Raising a lower bound one Pauli string at a time: 8 electrons in 8 orbitals of propadienone with its C1–C2 bond stretched to 2.05 Å

Propadienone (C₃H₂O, SMILES C=C=C=O, with its heavy atoms numbered from the left), with its C1–C2 bond stretched from 1.31 to 2.05 Å. It lies in the xy plane. Bond lengths in Å: C2–C3 1.27; C3–O 1.17. We keep 8 electrons in 8 delocalized RHF/6-31G* orbitals, named by their main parts, and freeze the other 20. Filled in the mean field: 1 = σ(C2–C3), 2 = πz(C3–O) + πz(C1–C2–C3), 3 = π(C2–C3), 4 = πz(C3–O) − πz(C1–C2–C3). Empty: 5 = πz*(C1–C2), 6 = π*(C2–C3–O), 7 = πz*(C2–C3–O), 8 = σ*(C2–C3).

We keep only the states in which each of the orbital pairs (1, 8), (2, 7), (3, 6) and (4, 5) holds one up and one down electron. Each electron is then a qubit, which is 0 in the first orbital of its pair and 1 in the second. Qubits 1, 2, 3 and 4 are the pairs' up electrons, and 5, 6, 7 and 8 their down electrons. Leaving out states can only raise the energy, so a lower bound for these qubits is not one for the whole active space. In Pauli strings, with rounded coefficients in millihartree and without its constant or any very small terms, H is defined as the average of this sum and its image under the exchange of qubits 1 ↔ 5, 2 ↔ 6, 3 ↔ 7 and 4 ↔ 8:
−89 X1 − 1515 Z1 − 61 X2 − 596 Z2 − 21 X3 − 394 Z3 − 69 X4 − 119 Z4 + 50 X1X2 − 26 X1Z2 − 11 Y1Y2 − 8 Z1Z2 + 109 X1X3 + 45 X1Z3 − 21 Y1Y3 + 2 Z1X3 − 20 Z1Z3 − 4 X1X4 + 10 X1Z4 − 13 Z1X4 − 3 Z1Z4 + 135 X1X5 − 2 X1Z5 + 14 Z1Z5 + 92 X1X6 − 23 X1Z6 + 4 Z1Z6 + 178 X1X7 + 65 X1Z7 − 7 Z1X7 + 10 Z1Z7 + 12 X1X8 + 20 X1Z8 + 3 Z1X8 + 55 X2X3 − 2 Y2Y3 − 42 Z2X3 − 31 Z2Z3 − 56 X2X4 − 20 X2Z4 − 9 Y2Y4 + 9 Z2X4 − 14 Z2Z4 + 90 X2X6 + 69 X2Z6 + 43 Z2Z6 + 69 X2X7 + 3 X2Z7 − 44 Z2X7 − 32 Z2Z7 + 12 X2X8 + 10 X2Z8 + 4 Z2X8 − 5 Z2Z8 − 15 X3X4 + 11 X3Z4 − 15 Z3X4 + 3 Z3Z4 + 116 X3X7 + 86 X3Z7 + 26 Z3Z7 − 10 X3X8 + 15 X3Z8 − 10 Z3X8 + 5 Z3Z8 + 127 X4X8 + 91 X4Z8 + 20 Z4Z8

E₀ is the lowest eigenvalue of this H. Its energy is linear in the moments, the expectation values of Pauli strings. As H is real, we can take the state to be real, so that strings with an odd number of Y's have moment zero. We also average the state over the exchange, so that a string and its image have the same moment. Minimizing ⟨H⟩ over all values of the moments that meet a chosen set of necessary conditions is a semidefinite program, and gives a lower bound (the moment or sum-of-squares hierarchy, or bootstrap).

The conditions that we impose are:
- Box bounds: every moment is within ±1.
- The square O†O has ⟨O†O⟩ ≥ 0 for every real combination O of the operators in a chosen basis, so that their moment matrix ⟨A†B⟩ is positive semidefinite. The basis can hold 1 and any string on one or two qubits, times i if it has an odd number of Y's. Products follow from X² = Y² = Z² = 1, XY = iZ, YZ = iX and ZX = iY. A moment enters the program when it first appears in H or in a condition, so a larger basis can bring new unknowns. So we test a candidate on the known part of its matrix, leaving out the operators whose products with it are new moments.

This H is small enough to diagonalize, so we do that first. To make a trial state, we take the main kets of the exact lowest state, and optimize and round their amplitudes. This trial state, which we don't normalize, gives an upper bound. Its kets give the qubits in order, with Z = 1 on 0 and Z = −1 on 1.
ψ = 100|00000000⟩ − 48|00010001⟩ − 15|00010000⟩ − 15|00000001⟩ − 12|00100010⟩ − 7|01000100⟩ + 5|01010000⟩ − 5|00010100⟩ − 5|01000001⟩ + 5|00000101⟩ + 5|00110011⟩ − 4|10001000⟩ − 4|00101000⟩ − 4|10000010⟩ − 3|00100100⟩ − 3|01000010⟩ + 3|01010101⟩ − 2|00100000⟩ − 2|10100000⟩ − 2|01001000⟩ − 2|10000100⟩ − 2|00000010⟩ + 2|00110010⟩ − 2|00001010⟩ + 2|10011001⟩ + 2|00111001⟩ + 2|00100011⟩ + 2|10010011⟩ − |01100000⟩ + |01010100⟩ + |10101010⟩ − |00000110⟩ + |01100110⟩ + |10110001⟩ + |01011001⟩ + |01000101⟩ + |10010101⟩ + |00110101⟩ + |01010011⟩ + |00011011⟩
Its energy is U ≈ −2714.516, and its correlation energy, counted from its first ket, is 103. By the gap we mean U minus the lower bound, and by a gain or loss a rise or fall of the lower bound. We also use E₀ to judge our progress and decide when to stop.

We start with these operators in the basis:
Basis: 1, X1, Z1, X2, Z2, X3, Z3, X4, Z4, X5, Z5, X6, Z6, X7, Z7, X8, Z8
The bound is then −3361.

At each step we look for single operators or small groups that would rule out the current minimizer, and shortlist them, mainly by cheap estimates that use ψ. We try each candidate by solving again, and keep the one that raises the bound most per operator. Those that we show or work through are picked afterwards: the winner, and a sample that favours large gains and violations. Choices are made before rounding, and ties or very near ties are broken arbitrarily. Gains, losses and computed bounds follow from the rounded gaps, so a very small gain or loss shows as zero. Moments, matrix entries, weights and other diagnostics are each rounded from unrounded values, so they can disagree in the last digits, or show as zero when small. Numbers are computed in floating point unless they are called proved. Proved bounds are rounded outwards, and the windows between them come from the printed numbers, as do percentages. By the minimizer we mean the optimal moments, taken near their analytic centre if they aren't unique.

In tables, O combines the new operators, and perhaps some already in the basis, so that its square has a negative average at the minimizer.

Steps 1 to 4, showing only what we keep:
step | gap | add | O | ⟨O†O⟩ | in ψ | gain
1 | 646 | iY1 | X1 + 0.7 iY1 + 0.7 X5 | −0.82 | 0.49 | 252
2 | 394 | iY2 | iY1 − iY2 + 0.6 X1 − 0.6 X2 | −1.7 | 0.33 | 172
3 | 222.3 | iY3 | iY3 − 0.6 iY1 − 0.6 iY2 + 0.6 X3 | −1.5 | 0.83 | 123.5
4 | 98.8 | iY4 | iY2 − iY4 + 0.7 X2 − 0.7 X4 | −1.9 | 0.72 | 70.0

The dual solution is a certificate: it writes ⟨H⟩ as the bound plus nonnegative terms, such as weighted squares. A term's slack is its value in ψ, so the slacks add up to the gap and show where the bound, or ψ, falls short. In a tight certificate, an operator's square can therefore have a large weight only if the operator nearly annihilates ψ. A certificate's split into squares isn't unique, so squares that we quote in different places can come from different splits. If a square averages to −v at the minimizer, forcing it up to zero should raise the bound by about kv²/2, where k is its stiffness. A new operator often gains more than that, since it allows other squares too. One extra solve gives the stiffness of every square: 1/k = gᵀ(∇²Φ)⁻¹g, where g is the gradient of that average with respect to the independent moments, and Φ = −μ Σ log det is the interior-point solver's barrier, summed over the blocks and scalar inequalities, at the central path's point with μ = gap/200.

Step 5. The gap is 28.77. We try 29 candidates, and show 10.
Terms with most slack, taking at most one from each block: the square of X4 + 0.77 X8 + 0.49 X1 + 0.48 iY4 + … with weight 60 has 13.
(a) The minimizer has ⟨Z4Z8⟩ = −0.49 (0.92 in ψ), ⟨Z4⟩ = 0.50 and ⟨X4X8⟩ = −0.85. For O = Z4 + Z8 − X4X8 − 1.5,
⟨O†O⟩ = 5.25 + 2⟨Z4Z8⟩ − 6⟨Z4⟩ + 3⟨X4X8⟩ = 5.25 − 0.98 − 3.00 − 2.55 = −1.28, against 1.3 in ψ.
Adding X4X8 would bring in 6 new moments, and give the enlarged matrix the lowest eigenvalue −0.26, whose eigenvector's square has stiffness 520, which suggests a gain of 18. It gains 13.56.
(b) The minimizer has ⟨Z2Z4⟩ = 0.69 (0.59 in ψ). For O = X4 + 0.8 X8 + 0.6 iZ2Y4,
⟨O†O⟩ = 2 + 1.6⟨X4X8⟩ − 1.2⟨Z2Z4⟩ = 2.00 − 1.36 − 0.83 = −0.19, against 0.14 in ψ.
Adding iZ2Y4 would bring in the new moments ⟨Y1Z2Y4⟩ and ⟨Z2Y3Y4⟩, and give eigenvalue −0.13 and stiffness 580, so we expect 4.9. It gains 1.96.
Gains from other candidates: iY8 and iZ2Y8 → 1.98; X2Z4 and iY2Z4 → 1.93; Z3Z5 → 1.75; Z3Z7 → 1.99; iY4Z6 → 1.93; X4Z8 → 13.35; Z4Z8 → 3.50; Z6Z8 → 1.39.
We keep X4X8.

Step 6. The gap is 15.21. We try 30 candidates, and show 8.
Terms with most slack: the square of X1 + 0.94 iY1 + 0.89 X3 + 0.79 iY3 + … with weight 129 has 6.0.
(a) The minimizer has ⟨Z3Z7⟩ = 0.79 (0.99 in ψ), ⟨X3X7⟩ = −0.30 (−0.22 in ψ; coefficient 116 in ⟨H⟩, counting every term with this moment) and ⟨Z3⟩ = 0.946. For O = Z3 + Z7 − 0.6 X3X7 − 1.9,
⟨O†O⟩ = 5.97 + 2⟨Z3Z7⟩ − 7.6⟨Z3⟩ + 2.28⟨X3X7⟩ = 5.97 + 1.58 − 7.19 − 0.68 = −0.32, against 0.086 in ψ.
Adding X3X7 would bring in 7 new moments, and give eigenvalue −0.054 and stiffness 3100, so we expect 4.5. It gains 2.86.
(b) The minimizer has ⟨Z1Z3⟩ = 0.982 (0.961 in ψ). For O = Z1X7 − Z3X7 − 0.3 iY3,
⟨O†O⟩ = 2.09 − 2⟨Z1Z3⟩ + 0.6⟨X3X7⟩ = 2.090 − 1.964 − 0.180 = −0.054, against 0.034 in ψ.
Adding Z1X7 and Z3X7 would bring in 25 new moments, and give eigenvalue −0.031 and stiffness 7100, so we expect 3.4. They gain 1.17, and separately they gain 0.02 and 0.00.
Gains from other candidates: Z1Z3 → 0.92; Z1Z7 → 1.71; Z2Z4 → 1.24; Z3X4 → 0.71; Z3Z5 → 1.71; iX3Y7 → 1.45.
We keep X3X7.

Step 7. The gap is 12.35. We try 30 candidates, and show 13.
(a) The minimizer has ⟨X3Z4X7⟩ = −0.78 (−0.14 in ψ; coefficient 0 in ⟨H⟩) and ⟨Z3⟩ = 0.96. For O = X3X7 + 0.8 iY3X7 + 0.6 Z4,
⟨O†O⟩ = 2 − 1.6⟨Z3⟩ + 1.2⟨X3Z4X7⟩ = 2.00 − 1.54 − 0.94 = −0.48, against 0.28 in ψ.
Adding iY3X7 would bring in 4 new moments, and give eigenvalue −0.43 and stiffness 5.4, so we expect 0.50. It gains 1.45.
(b) The minimizer has ⟨Z4⟩ = 0.40, ⟨X4X8⟩ = −0.77 and ⟨X3X4X7X8⟩ = −0.27. For O = Z4 + 0.8 X3X7 + 0.8 iY4X8 + 0.4 X4X8,
⟨O†O⟩ = 2.44 + 1.6⟨X3Z4X7⟩ + 1.6⟨X4X8⟩ + 0.64⟨X3X4X7X8⟩ − 0.64⟨Z4⟩ = 2.44 − 1.25 − 1.23 − 0.17 − 0.26 = −0.47, against 0.77 in ψ.
Adding iY4X8 would bring in 4 new moments, and give eigenvalue −0.32 and stiffness 10, so we expect 0.51. It gains 1.55.
Gains from other candidates: X1Z5 and iY1Z5 → 0.67; iZ2Y4 → 0.93; X2X6 → 1.30; iX2Y6 and iY6X8 → 1.34; X2Z6 → 1.19; iY2X6 → 0.42; Z2X6 and iZ2Y6 → 1.57; Z2Z6 → 1.08; iX3Y7 → 1.41; Z3Z8 → 0.53; iZ6Y8 → 0.92.
We keep iY4X8.

Step 8. The gap is 10.80. We try 29 candidates, and show 10.
Terms with most slack: the square of X1 + 0.96 iY1 + 0.5 X3 + 0.42 iY3 + … with weight 255 has 3.6.
The off-diagonal moments that lower the minimizer's energy most, relative to ψ, are ⟨X2X6⟩ = −0.20 (−0.14 in ψ; coefficient 90 in ⟨H⟩), ⟨X4X8⟩ = −0.750 (−0.718 in ψ; coefficient 127 in ⟨H⟩), ⟨X2X4⟩ = 0.18 (0.12 in ψ; coefficient −56 in ⟨H⟩) and ⟨X4Z8⟩ = −0.373 (−0.343 in ψ; coefficient 91 in ⟨H⟩).
add | lowest eigenvector of the enlarged matrix | eigenvalue −v | eigenvector's square in ψ | k | kv²/2 | gain
iY8 | 0.5 X4X8 − 0.4 X4 − 0.4 X8 − 0.3 iY8 + … | −0.050 | 0.0085 | 550 | 0.69 | 0.94
Z1X8 | 0.5 Z1 − 0.5 Z1X8 + 0.4 X8 − 0.4 + … | −0.057 | 0.011 | 260 | 0.42 | 0.30
X2X6 | 0.4 Z2 + 0.4 Z6 − 0.2 X2X6 − 0.8 + … | −0.022 | 0.0082 | 5300 | 1.3 | 1.09
X2Z6 | 0.8 X2 + 0.4 iY2 − 0.4 X2Z6 + 0.2 X6 + … | −0.023 | 0.0079 | 5400 | 1.4 | 1.02
Z2Z6 | 0.5 Z2 + 0.5 Z6 − 0.5 Z2Z6 − 0.5 + … | −0.061 | 0.018 | 910 | 1.7 | 0.93
iY2X8 | 0.7 Z2 + 0.4 Z6 − 0.2 Z4 + 0.1 iY2X8 + … | −0.016 | 0.039 | 7600 | 1.0 | 0.92
iX3Y7 | 0.5 X3X7 + 0.5 iX3Y7 − 0.4 X4X8 − 0.3 X8 + … | −0.10 | 0.020 | 140 | 0.70 | 0.94
iY3X7 | 0.5 X3X7 + 0.5 iY3X7 − 0.4 X4X8 − 0.3 X4 + … | −0.10 | 0.020 | 140 | 0.70 | 1.00
iX5Y7, iY5X7 | 0.6 Z5 − 0.5 Z7 + 0.4 iX5Y7 − 0.4 iY5X7 + … | −0.022 | 0.0041 | 5000 | 1.2 | 1.18
Z5X8 | 0.6 Z5 + 0.6 Z5X8 − 0.4 X8 − 0.3 + … | −0.066 | 0.012 | 240 | 0.52 | 0.43
We keep X2X6.

Step 9. The gap is 9.71. We try 29 candidates, and show 9.
(a) The minimizer has ⟨X2X3X6X7⟩ = 0.98 (0.03 in ψ; coefficient 0 in ⟨H⟩) and ⟨Z3⟩ = 0.96. For O = X3X7 − 0.7 X2X6 + 0.7 iX3Y7,
⟨O†O⟩ = 1.98 − 1.4⟨X2X3X6X7⟩ − 1.4⟨Z3⟩ = 1.98 − 1.37 − 1.34 = −0.73, against 0.58 in ψ.
Adding iX3Y7 would bring in 5 new moments, and give eigenvalue −0.40 and stiffness 15, so we expect 1.2. It gains 1.82.
(b) For O = X3X7 − 0.7 X2X6 + 0.7 iY3X7,
⟨O†O⟩ = 1.98 − 1.4⟨X2X3X6X7⟩ − 1.4⟨Z3⟩ = 1.98 − 1.37 − 1.34 = −0.73, against 0.58 in ψ.
Adding iY3X7 would bring in 5 new moments, and give eigenvalue −0.40 and stiffness 15, so we expect 1.2. It gains 1.88.
Gains from other candidates: iX1Y3 and iY1X3 → 1.32; Z1X8 → 0.35; iX2Y6 → 1.02; iY2X6 → 1.01; iY2X8 → 0.56; Z3X6 → 0.82; Z6X7 → 1.00.
We keep iY3X7. To see why iY3X7 and X3X7 go together, note that iY3X7|00000000⟩ = −X3X7|00000000⟩. So this ket of ψ is annihilated by iY3X7 + X3X7. Its square averages to 0.066 in ψ, against 1.0 for iY3X7 alone. The new certificate has iY3X7 in the square of X3 + 0.99 iY3 + 0.96 Z3 + 0.44 iY3X7 + …, with weight 29, and its cross terms with iY3X7 supply 25 of the coefficient 116 of ⟨X3X7⟩ in ⟨H⟩.

Step 10. The gap is 7.83. We try 29 candidates, and show 9.
Off the diagonal, the energy is lowered most by ⟨X4X8⟩ = −0.752 (−0.718 in ψ; coefficient 127 in ⟨H⟩), ⟨X4Z8⟩ = −0.39 (−0.34 in ψ; coefficient 91 in ⟨H⟩) and ⟨X2X4⟩ = 0.17 (0.12 in ψ; coefficient −56 in ⟨H⟩).
add | eigenvector | −v | in ψ | k | kv²/2 | gain
iY7 | 0.5 X3 + 0.6 X7 + 0.4 iY3 + 0.4 iY7 + … | −0.010 | 0.0037 | 8700 | 0.44 | 0.44
iY8 | 0.6 X4X8 − 0.4 X4 − 0.4 X8 − 0.3 iY8 + … | −0.054 | 0.011 | 390 | 0.57 | 0.71
X1X4, iY1X4 | 0.5 X1 + 0.5 iY1 + 0.5 X1X4 + 0.5 iY1X4 + … | −0.055 | 0.0082 | 430 | 0.65 | 0.46
Z1X4 | 0.6 Z1 + 0.6 Z1X4 − 0.3 X4 − 0.3 + … | −0.070 | 0.014 | 240 | 0.59 | 0.41
X1X5 | 0.4 Z1 + 0.4 Z5 − 0.07 X1X5 − 0.8 + … | −0.0049 | 0.0039 | 72000 | 0.86 | 0.39
Z1Z5 | 0.5 Z1 + 0.5 Z5 − 0.5 Z1Z5 − 0.5 + … | −0.021 | 0.0064 | 11000 | 2.4 | 0.57
X4Z8 | 0.5 X4 − 0.4 X4X8 − 0.3 X4Z8 − 0.5 + … | −0.039 | 0.0085 | 890 | 0.68 | 0.66
iX5Y7, iY5X7 | 0.6 Z5 − 0.4 Z7 + 0.4 iX5Y7 − 0.4 iY5X7 + … | −0.016 | 0.0026 | 8000 | 1.0 | 0.91
Z5X8 | 0.6 Z5 + 0.6 Z5X8 − 0.3 X8 − 0.3 + … | −0.070 | 0.014 | 240 | 0.59 | 0.43
We keep iY8.

Step 11. The gap is 7.12. We try 32 candidates, and show 7.
add | eigenvector | −v | in ψ | k | kv²/2 | gain
iX1Y3, iY1X3 | 0.6 Z1 − 0.4 Z3 + 0.4 iX1Y3 − 0.4 iY1X3 + … | −0.016 | 0.0027 | 8600 | 1.1 | 0.98
Z1X4 | 0.6 Z1 + 0.6 Z1X4 + 0.3 X8 − 0.3 + … | −0.062 | 0.011 | 310 | 0.60 | 0.42
Z1Z4 | 0.5 Z1Z4 + 0.4 Z1 − 0.4 Z4 − 0.5 + … | −0.025 | 0.014 | 2400 | 0.75 | 0.33
Z1X5, iZ1Y5 | 0.8 Z1X5 + 0.4 iZ1Y5 − 0.4 X5 + 0.07 iY1 + … | −0.0048 | 0.0038 | 76000 | 0.88 | 0.65
Z1Z5 | 0.5 Z1 + 0.5 Z5 − 0.5 Z1Z5 − 0.5 + … | −0.021 | 0.0064 | 12000 | 2.6 | 0.57
iY4Z8 | 0.4 iY4Z8 − 0.4 Z1 + 0.4 Z5 − 0.3 Z3 + … | −0.038 | 0.0064 | 1300 | 0.94 | 0.51
Z5X8 | 0.6 Z5 + 0.6 Z5X8 + 0.3 X4 + 0.3 X4X8 + … | −0.062 | 0.011 | 310 | 0.60 | 0.42
We keep Z1Z5. The new certificate has Z1Z5 in the square of X1 + iY1 + 0.14 Z1Z5 − 0.14 Z5 + …, with weight 603.

Step 12. The gap is 6.55. We try 29 candidates, and show 9.
Terms with most slack: the square of X1 + 0.96 iY1 + 0.4 X3 + 0.31 iY3 + … with weight 423 has 2.8.
add | eigenvector | −v | in ψ | k | kv²/2 | gain
iY7 | 0.6 X3 + 0.6 X7 + 0.4 iY3 + 0.4 iY7 + … | −0.011 | 0.0031 | 8300 | 0.50 | 0.39
X1X4, iY1X4 | 0.5 X1 + 0.5 iY1 + 0.5 X1X4 + 0.5 iY1X4 + … | −0.023 | 0.0083 | 880 | 0.23 | 0.25
Z1Z4 | 0.5 Z1Z4 − 0.4 Z4 − 0.4 Z5 + 0.3 Z1 + … | −0.019 | 0.013 | 940 | 0.17 | 0.18
iX2Y6 | 0.5 Z1Z5 − 0.5 X2X6 − 0.5 iX2Y6 − 0.3 Z6 + … | −0.10 | 0.019 | 10 | 0.05 | 0.21
iY2X6 | 0.5 Z1Z5 − 0.5 X2X6 − 0.5 iY2X6 − 0.3 Z2 + … | −0.10 | 0.019 | 10 | 0.05 | 0.22
Z3X6 | 0.6 X2 + 0.5 iY2 + 0.4 X6 − 0.4 Z3X6 + … | −0.024 | 0.011 | 550 | 0.16 | 0.17
Z3X8 | 0.6 Z3 − 0.4 Z3X8 + 0.4 X8 − 0.4 + … | −0.025 | 0.018 | 310 | 0.10 | 0.10
iY4Z8 | 0.4 iY4Z8 − 0.4 Z3 − 0.3 Z1 + 0.3 Z7 + … | −0.029 | 0.0058 | 1200 | 0.50 | 0.39
iZ4Y8 | 0.5 iZ4Y8 − 0.3 Z7 − 0.3 Z5 + 0.3 Z3 + … | −0.029 | 0.0055 | 1200 | 0.50 | 0.39
We keep iY7. Note that iY7|00000000⟩ = −X7|00000000⟩. So this ket of ψ is annihilated by iY7 + X7. Its square averages to 0.066 in ψ, against 1.0 for iY7 alone. The new certificate has iY7 in the square of X7 + 0.94 iY7 + 0.5 Z7 − 0.42 + …, with weight 105.

Step 13. The gap is 6.16. We try 29 candidates, and show 8.
add | eigenvector | −v | in ψ | k | kv²/2 | gain
iX1Y7 | 0.6 Z1 + 0.6 Z7 − 0.3 Z2 + 0.1 iX1Y7 + … | −0.010 | 0.011 | 3200 | 0.16 | 0.44
iX2Y6 | 0.5 X2X6 + 0.5 iX2Y6 − 0.5 Z1Z5 + 0.3 Z6 + … | −0.11 | 0.020 | 12 | 0.07 | 0.27
X2Z6 | 0.8 X2 + 0.5 iY2 − 0.3 X2Z6 + 0.1 X6 + … | −0.0047 | 0.0028 | 81000 | 0.89 | 0.45
iY2X6 | 0.5 X2X6 + 0.5 iY2X6 − 0.5 Z1Z5 + 0.3 Z2 + … | −0.11 | 0.020 | 12 | 0.07 | 0.27
Z3X6 | 0.6 X2 + 0.5 iY2 + 0.4 X6 − 0.4 Z3X6 + … | −0.023 | 0.011 | 650 | 0.17 | 0.21
iY4Z8 | 0.4 iY4Z8 − 0.4 Z1 + 0.4 Z5 − 0.3 Z3 + … | −0.026 | 0.0062 | 1400 | 0.47 | 0.37
iZ4Y8 | 0.5 iZ4Y8 − 0.4 Z5 + 0.4 Z1 − 0.3 Z7 + … | −0.027 | 0.0059 | 1400 | 0.51 | 0.37
Z5Z8 | 0.5 Z5Z8 − 0.5 Z8 − 0.4 Z1 + 0.3 Z5 + … | −0.018 | 0.012 | 880 | 0.14 | 0.17
We keep X2Z6.

Step 14. The gap is 5.71. We try 29 candidates, and show 11.
The minimizer has ⟨Z1Z3⟩ = 0.9701 (0.961 in ψ), ⟨X1X7⟩ = −0.079 and ⟨Y3Y7⟩ = 0.238. For O = Z7 − 0.97 Z5 + 0.24 iY3X7 + 0.1 iX1Y7,
⟨O†O⟩ = 2.0085 − 1.94⟨Z1Z3⟩ − 0.48⟨Y3Y7⟩ + 0.2⟨X1X7⟩ = 2.0085 − 1.8820 − 0.1142 − 0.0158 = −0.0035, against 0.018 in ψ.
Adding iX1Y7 would bring in 7 new moments, and give eigenvalue −0.010 and stiffness 3200, so we expect 0.16. It gains 0.48.
Gains from other candidates: Z1X2, Z1X6 and Z5X6 → 0.19; iY1X7 → 0.45; iX2Y6 → 0.21; iY2X6 → 0.21; iY2Z6 → 0.26; Z3X6 → 0.21; iY4Z8 → 0.48; iZ4Y8 → 0.48; Z5X8 → 0.28; Z6X8 → 0.20.
We keep iX1Y7.

Steps 15 to 21, showing only what we keep:
step | gap | add | O | ⟨O†O⟩ | in ψ | gain
15 | 5.23 | iZ4Y8 | X2Z6 − 0.9 X2 − 0.7 X4 + 0.5 iZ4Y8 − 0.4 iY4 − 0.2 X6 | −0.012 | 0.028 | 0.40
16 | 4.83 | Z3X6 | X2 + 0.7 X6 − 0.6 Z3X6 + 0.5 iY2 − 0.5 X2Z6 | −0.038 | 0.035 | 0.16
17 | 4.67 | iY2Z6 | X2Z6 + 0.7 iY2Z6 + 0.3 iY2 + 0.16 X5 − 0.14 X4 + 0.05 X7 | −0.0055 | 0.032 | 0.13
18 | 4.54 | iX2Y6 | Z6 − 0.9 Z1Z5 + 0.9 iX2Y6 + 0.8 X2X6 | −0.10 | 0.045 | 0.16
19 | 4.38 | Y4Y8 | (no short one found with round coefficients and a sizeable violation) | – | – | 0.14
20 | 4.24 | iY1X5 | Z1 − 0.34 Z1Z5 − 0.08 Z3 + 0.08 iY1X5 + 0.06 iX1Y7 − 0.58 | −0.00075 | 0.0034 | 0.14
21 | 4.10 | iY5 | X1 + iY1 + X5 + iY5 | −0.17 | 0.043 | 0.14

With 21 operators added, the bound is −2718.48 and the gap is 3.96. We stop here, because little is left to gain in this way.

To see which of the first 18 choices still matter, we take each out of the final basis in turn:
operators | gain when added | loss if removed now
iY1 | 252 | 10.91
iY2 | 172 | 28.9
iY3 | 123.5 | 2.37
iY4 | 70.0 | 9.80
X4X8 | 13.56 | 4.04
X3X7 | 2.86 | 0.01
iY4X8 | 1.55 | 1.05
X2X6 | 1.09 | 0.32
iY3X7 | 1.88 | 1.61
iY8 | 0.71 | 0.15
Z1Z5 | 0.57 | 0.09
iY7 | 0.39 | 0.44
X2Z6 | 0.45 | 0.16
iX1Y7 | 0.48 | 0.35
iZ4Y8 | 0.40 | 0.25
Z3X6 | 0.16 | 0.15
iY2Z6 | 0.13 | 0.09
iX2Y6 | 0.16 | 0.20

The sum-of-squares certificate for the conditions that we chose, rounded to rational numbers and verified in exact arithmetic, proves E₀ ≥ −2718.49. These are some of its main squares:
weight | operator | slack
495 | X1 + 0.99 iY1 + 0.13 X5 − 0.1 Z5 + … | 1.10
310 | X2 + 0.91 iY2 + 0.14 X6 − 0.1 X4 + … | 0.75
231 | X5 + 0.99 iY5 + 0.24 X3 + 0.14 iY3 + … | 0.53
88 | X3 + 0.92 iY3 + 0.51 X7 + 0.29 iY7 + … | 0.49
66 | iY7 + 0.96 X7 + 0.36 Z7 + 0.24 Z3 + … | 0.38
52 | iY4X8 + 0.78 Z4 + 0.39 X4X8 − 0.25 Y4Y8 + … | 0.22
Note that X1|00000000⟩ = −iY1|00000000⟩. So this ket of ψ is annihilated by X1 + iY1. Its square averages to 0.015 in ψ, against 1.0 for X1 alone.
Note that X2|00000000⟩ = −iY2|00000000⟩. So this ket of ψ is annihilated by X2 + iY2. Its square averages to 0.038 in ψ, against 1.0 for X2 alone.
Note that X5|00000000⟩ = −iY5|00000000⟩. So this ket of ψ is annihilated by X5 + iY5. Its square averages to 0.015 in ψ, against 1.0 for X5 alone.

With the trial state, we have proved −2718.49 ≤ E₀ ≤ −2714.51, a window of 3.98, or 3.9% of ψ's correlation energy. Our earlier diagonalization gave E₀ ≈ −2717.52, so the lower bound is off by 0.97 and the upper by 3.01.